Be³⁺ in a spherical cavity with a screening cloud and a Robin wall: local-energy bounds

In atomic units, H = −½∇² − 4/r + 4 − (16/27)r² acts in the 3D continuum region r < 1.5, with ∂ψ/∂r = 0.25ψ at r = 1.5. The terms after the first two are the potential of a uniform cloud of charge −4 that fills the ball. Bound E, the lowest level with ℓ = 1, from both sides. Levels are counted within that sector.

Bounds are rounded outwards (lower ones down, upper ones up). Gaps come from the printed numbers.

Put r = 1.5x and write the radial function as r f(x). On 0 < x < 1,
  Hf = [−2x f″ − 8f′ − (24 − 36x + 12x³)f]/(9x).
The boundary condition is f′(1) = −(5/8)f(1). If f > 0 inside, E lies between the extremes of the local energy e = Hf/f (Barta). For e to stay finite, f needs f′(0) = −3f(0) (the cusp).

For f = a₀ + a₁x + a₂x² that means 3a₀ + a₁ = 0 and 5a₀ + 13a₁ + 21a₂ = 0, so f = 21 − 63x + 34x². It has a zero between 0 and 1/2, since f(1/2) = −2, and gives no bound.

Degree 5 allows:
  f = 45 − 135x + 230x² − 228x³ + 126x⁴ − 30x⁵,
  f′ = −135 + 460x − 684x² + 504x³ − 150x⁴,
  f″ = 460 − 1368x + 1512x² − 600x³,
  9x·Hf = 260x − 2172x² + 6156x³ − 7212x⁴ + 2496x⁵ + 1656x⁶ − 1512x⁷ + 360x⁸,
  e = (260 − 2172x + 6156x² − 7212x³ + 2496x⁴ + 1656x⁵ − 1512x⁶ + 360x⁷)/(405 − 1215x + 2070x² − 2052x³ + 1134x⁴ − 270x⁵).
Expand both polynomials in x^j(1 − x)^(7 − j):
j | numerator | denominator | ratio
0 | 260 | 405 | 0.64
1 | −352 | 1620 | −0.22
2 | −1416 | 3285 | −0.43
3 | 88 | 4248 | 0.02
4 | 868 | 3501 | 0.25
5 | 312 | 1800 | 0.17
6 | 8 | 549 | 0.01
7 | 32 | 72 | 0.44
The denominators are positive, so f has no other zero and e is a weighted mean of the ratios. Rows 2 and 0, rounded outwards, prove −0.44 ≤ E ≤ 0.65. Subdivision sharpens that to −0.08 ≤ E ≤ 0.65, with e least near x = 0.37.

Degree 7 does better:
  f = 49 − 147x + 260x² − 310x³ + 267x⁴ − 160x⁵ + 59x⁶ − 10x⁷,
  f′ = −147 + 520x − 930x² + 1068x³ − 800x⁴ + 354x⁵ − 70x⁶,
  f″ = 520 − 1860x + 3204x² − 3200x³ + 1770x⁴ − 420x⁵,
  9x·Hf = 92x − 372x² + 1260x³ − 3004x⁴ + 3960x⁵ − 2056x⁶ − 840x⁷ + 1560x⁸ − 708x⁹ + 120x¹⁰,
  e = (92 − 372x + 1260x² − 3004x³ + 3960x⁴ − 2056x⁵ − 840x⁶ + 1560x⁷ − 708x⁸ + 120x⁹)/(441 − 1323x + 2340x² − 2790x³ + 2403x⁴ − 1440x⁵ + 531x⁶ − 90x⁷).
Expand both polynomials in x^j(1 − x)^(9 − j):
j | numerator | denominator | ratio
0 | 92 | 441 | 0.2086
1 | 456 | 2646 | 0.1723
2 | 1596 | 7632 | 0.2091
3 | 3128 | 13590 | 0.2302
4 | 3156 | 16281 | 0.1938
5 | 2336 | 13581 | 0.1720
6 | 1452 | 7857 | 0.1848
7 | 600 | 3015 | 0.1990
8 | 116 | 693 | 0.1674
9 | 12 | 72 | 0.1667
Rows 9 and 3, rounded outwards, prove 0.1666 ≤ E ≤ 0.2302. Subdivision sharpens that to 0.1666 ≤ E ≤ 0.2087, with e least at x = 1.

The next level in the sector is Δ ≈ 4.98 higher. Polynomials fitted to flatten e about a numerical solution's energy, checked exactly, give:
degree | lower | upper | gap/Δ | seconds
4 | −0.7 | 1.1 | 0.36 | 0.008
6 | 0.158 | 0.206 | 0.0096 | 0.01
8 | 0.18084 | 0.18131 | 9.4e-5 | 0.01
10 | 0.1810717 | 0.1810760 | 8.6e-7 | 0.02

At E ≈ 0.1811 the eigenfunction's series begins 1 − 3x + 5.32x² − 6.41x³ + 5.80x⁴ − 4.04x⁵, and f/49 begins 1 − 3x + 5.31x² − 6.33x³ + 5.45x⁴ − 3.27x⁵. The printed f of degree 7 has ⟨r⟩ ≈ 1.154, against 1.155 for the eigenfunction (both uncertified). Its bounds are 0.0085 Δ apart, while its mean energy is only 3.6e-6 Δ above E (from unrounded values).

The sector's lowest level of H + g/r is concave in g, with slope ⟨1/r⟩. Local-energy bounds put it above 0.27542 at g = 0.1, above 0.08619 at g = −0.1 and below 0.18108 at g = 0. The two chords give 0.9434 ≤ ⟨1/r⟩ ≤ 0.9489.